Two pairs in 8 evenly spaced levels, with a coupling of finite range in energy

A grain has 8 twofold levels at ε₁, …, ε₈ = 0, 1, …, 7. With b_i† creating a pair in level i and n_i = b_i†b_i = 0 or 1, H = Σ 2ε_i n_i − Σ G_ij b_i†b_j, where G_ij = 1.6 for |i − j| ≤ 2 and 0 beyond. Bound the lowest energy E of 4 electrons that are all paired (28 states).

Bounds are rounded outwards (lower ones down, upper ones up). Gaps come from the printed numbers.

The best single filling of two levels gives E ≤ 2 − 3.2 = −1.2. Second-order perturbation theory lowers that by 1.6²/2 + 1.6²/4 + 1.6²/4 ≈ 2.560, to −3.760, which the bounds below show to be over E. ⟨H⟩ is linear in the positive matrix P_ij = ⟨b_i†b_j⟩ of trace 2, and a single pair's energies are ≥ −3.70, 0.16, 2.21, 4.41, …, so E ≥ 2·(−3.70) = −7.40. Yang's cap of 2·7/8 = 7/4 on P's eigenvalues gives E ≥ (7/4)·(−3.70) + (1/4)·0.16 ≥ −6.44.

Projected BCS gives E ≤ −4.34114 and diagonalization gives E ≤ −4.41590, a gain of 3.2159 on the single filling, and gaps are shares of that. Minimizing ⟨H⟩ under more and more conditions that every state obeys (⪰ 0 marks a Gram matrix) gives lower bounds:
(1) P ⪰ 0, ⟨n_i⟩ ≤ 1 and Σ⟨n_i⟩ = 2 (36 moments, 20 ms): E ≥ −7.38616, gap 92%. This optimum has |P(1,2)| = 0.74, above √((1 − ⟨n₁⟩)(1 − ⟨n₂⟩)) = √((1 − 1.00)(1 − 0.54)), which (2) forbids.
(2) Holes, ⟨b_i b_j†⟩ ⪰ 0 (36 moments, 20 ms): E ≥ −6.35086, gap 60%.
(3) Positive density matrices for all 28 sets of two levels (64 moments, 90 ms): E ≥ −6.35086, no gain to these digits.
(4) ⟨n_i n_j⟩ ⪰ 0 and Σ_j ⟨n_i n_j⟩ = 2⟨n_i⟩ (64 moments, 0.1 s): E ≥ −4.55749, gap 4.4%.
(5) The 16 matrices ⟨m b_i†b_j + (1 − m) b_j b_i†⟩ ⪰ 0, with m = n_k or 1 − n_k and i, j ≠ k (64 moments, 0.1 s): E ≥ −4.55749, no gain to these digits.
(6) Both halves of (5) separately, with Σ_(k≠i,j) ⟨n_k b_i†b_j⟩ = 1 P_ij for i ≠ j (232 moments, 0.2 s): E ≥ −4.41591, gap 0.00031%.
At (5), dropping (2) gives −4.55749, (3) gives −5.44356 and (4) gives −4.66703.

Some of the moments at some of these optima (uncertified), beside the trial states':
optimum | (1) | (2) | (4) | (6) | projected BCS | diagonalization
⟨n₁⟩ | 1.00 | 0.50 | 0.75 | 0.79 | 0.80 | 0.79
⟨n₂⟩ | 0.54 | 0.50 | 0.51 | 0.53 | 0.54 | 0.53
⟨n₃⟩ | 0.33 | 0.50 | 0.38 | 0.37 | 0.37 | 0.37
⟨n₄⟩ | 0.09 | 0.34 | 0.24 | 0.21 | 0.20 | 0.21
⟨n₅⟩ | 0.02 | 0.12 | 0.08 | 0.07 | 0.07 | 0.07
⟨n₆⟩ | 0.004 | 0.03 | 0.02 | 0.02 | 0.02 | 0.02
⟨n₈⟩ | 0.00 | 0.001 | 0.0007 | 0.0006 | 0.0006 | 0.0006
P(2,1) | 0.74 | 0.50 | 0.32 | 0.27 | 0.25 | 0.27
P(2,3) | 0.43 | 0.50 | 0.30 | 0.33 | 0.35 | 0.33
P(2,4) | 0.22 | 0.41 | 0.31 | 0.29 | 0.28 | 0.29
P(2,8) | 0.01 | 0.02 | 0.02 | 0.02 | 0.02 | 0.02
P's top eigenvalue | 2.00 | 2.00 | 1.44 | 1.41 | 1.42 | 1.41

In all, E is −4.41591 to −4.41590, with the lower bound from step (6), whose own certificate isn't printed. Other sectors are bounded by separate runs of step (6) and of the trial states. A single electron added to level 3 blocks it and brings ε = 2, for an energy of 0.00596 to 0.00597, while 2 pairs have −4.41591 to −4.41590 and 3 have −2.83452 to −2.52222. The first minus the mean of the other two, an odd–even difference, is 3.47502 to 3.63119, so an unpaired electron in this level costs energy.